24 + 7 + 2 unequal charges on the sphere S² with the Riesz repulsion 1/r²

33 classical particles lie on the unit sphere in ℝ³: 24 of kind A with charge q = 1, 7 of kind B with charge q = 2 and 2 of kind C with charge q = 10. A pair at chord distance r has the energy qq′ times 1/r². Enclose the lowest total energy E₀.

Bounds are rounded outwards (lower ones down, upper ones up). Unless stated otherwise, gaps come from the printed bounds.

With t = x·y = 1 − r²/2, two unit charges have f(t) = 1/(2 − 2t). The zonal polynomials of S² are P₁ = t, P₂ = (3t² − 1)/2, P₃ = (5t³ − 3t)/2, P₄ = (35t⁴ − 30t² + 3)/8, … By the addition theorem, Σ_ij z_i z_j P_k(t_ij) ≥ 0 for any weights z.

First take z = q. Then any h = Σ c_k P_k ≤ f with c₁, c₂, … ≥ 0 gives E₀ ≥ [3364c₀ − 252h(1)]/2, as Σq = 58 and Σq² = 252. That is the Delsarte–Yudin problem for M = 841/63 ≈ 13.349 equal particles. If their low multipoles vanished, a particle's partners would have Σ t^j = M⟨t^j⟩ − 1, with the uniform average ⟨t^j⟩, that is −1, 3.4497, −1, 1.6698, −1, 0.907, … The best h of degree m touches f at the nodes t of their Gauss or Radau rule, with weights w, and proves 126 Σ w f. The table uses the unrounded t and w.
m | t (w) | f(t) | lower bound
1 | −0.081 (12.35) | 0.4625 | 719
2 | −1 (3.01), 0.216 (9.33) | 0.2500, 0.6376 | 844
3 | −0.630 (5.87), 0.416 (6.48) | 0.3068, 0.8561 | 925
4 | −1 (1.21), −0.412 (5.8), 0.485 (5.35) | 0.2500, 0.3541, 0.9717 | 951
5 | −0.880 (2.17), −0.312 (5.16), 0.502 (5.02) | 0.2660, 0.3811, 1.005 | 955

A single h touches f at the same t for all pairs, whatever their charges. Instead give pairs of the kinds a and b their own h_ab = c_ab + Σ G_k[a, b] P_k ≤ f. If the matrices G_k are positive semidefinite, each multipole term T_k = ½ Σ_ij q_i q_j G_k[a_i, a_j] P_k(t_ij) is nonnegative, and E is a constant plus Σ_pairs qq′(f − h_ab) + Σ T_k. A certificate of degree 3, checked in interval arithmetic, is
h_AA = 0.749 + 1.074 P₁ + 0.795 P₂ + 0.487 P₃
h_AB = 0.7495 + 1.026 P₁ + 0.736 P₂ + 0.414 P₃
h_AC = 0.7028 + 0.777 P₁ + 0.439 P₂ + 0.161 P₃
h_BB = 0.7462 + 0.981 P₁ + 0.682 P₂ + 0.354 P₃
h_BC = 0.6917 + 0.743 P₁ + 0.407 P₂ + 0.138 P₃
h_CC = 0.6206 + 0.563 P₁ + 0.243 P₂ + 0.054 P₃
The G_k pass an exact positivity test, with determinants 2.3×10⁻⁷, 2.1×10⁻⁸, 1.5×10⁻⁷. The constant is qq′c_ab for each pair, less ½q² Σ_k G_k[a, a] for each particle:
E₀ ≥ 276 × 0.749 + 336 × 0.7495 + 480 × 0.7028 + 84 × 0.7462 + 280 × 0.6917 + 100 × 0.6206 − 12 × 2.356 − 14 × 2.017 − 100 × 0.86 = 971.8068.

Semidefinite programs give the best certificates. The middle columns are the dual optimum's nearest shell with at least 0.05 partners, as t (partners), and are uncertified.
degree | A around A | A around B | A around C | B around B | B around C | C around C | lower bound | seconds
1 | 0.031 (23) | 0.013 (24) | −0.128 (24) | −0.005 (6) | −0.148 (7) | −0.313 (1) | 727 | 0.06
2 | 0.364 (16.42) | 0.34 (16.85) | 0.145 (21.54) | 0.314 (4.96) | 0.113 (5.66) | −0.149 (0.11) | 864 | 0.09
3 | 0.595 (12.46) | 0.565 (10.87) | 0.32 (13.75) | 0.533 (3.82) | 0.274 (4.15) | −0.093 (0.38) | 972 | 0.1
6 | 0.798 (6.18) | 0.757 (3.83) | 0.484 (11.96) | 0.709 (3.69) | 0.404 (1.44) | −0.623 (0.73) | 1088.0 | 0.2
10 | 0.849 (2.97) | 0.797 (5.14) | 0.577 (9.23) | 0.73 (1.65) | 0.024 (5.54) | −0.833 (0.67) | 1116.13 | 0.6
16 | 0.847 (2.76) | 0.801 (5.65) | 0.583 (8.87) | 0.743 (0.88) | 0.051 (5.79) | −0.831 (0.07) | 1116.81 | 1.2
24 | 0.847 (2.76) | 0.801 (5.59) | 0.583 (8.85) | 0.742 (0.92) | 0.04 (6.02) | −0.837 (0.11) | 1116.85 | 1.8

The best of 800 numerical descents (point group C1) has its nearest pairs in these ranges (up to four in a row).
pairs | t (partners) | energy of all such pairs
A around A | 0.87 to 0.66 (3.5), 0.58 to 0.23 (5), 0.16 to −0.99 (14.5) | 257.215
A around B | 0.83 to 0.77 (3.86), 0.7 (0.14), 0.54 to 0.12 (6.14), 0.05 to −0.35 (4.57) | 273.602
A around C | 0.61 to 0.54 (9), 0.25 to 0.12 (4.5), −0.14 to −0.19 (2), −0.26 to −0.38 (3.5) | 343.462
B around B | 0.78 to 0.71 (2.29), 0.36 to 0.3 (0.86), 0.21 (0.29), 0.09 to 0.03 (0.86) | 87.738
B around C | 0.11 to −0.01 (4.5), −0.41 to −0.53 (2.5) | 130.129
C around C | −0.88 (1) | 26.636
So 1116.85 ≤ E₀ ≤ 1118.79. Relative to the upper bound, the gap is 15% with a single h of degree 5, and with matrices 35% at degree 1, 23% at 2, 13% at 3, 2.8% at 6, 0.24% at 10, 0.18% at 16 and 0.17% at 24.

From unrounded values, the last gap comes from f − h on AA pairs (24%), T₉ (13%), f − h on AB pairs (12%), T₁₁ (7%) and other terms, each no larger (44% in all). In the degree-24 certificate, the top eigenvectors of G₁, G₂, …, times the charges, weight a C 5.85, 4.16, 2.57, 1.13, −0.04, −0.86, −1.28, −1.25 times as much as an A, against the charge ratio 10.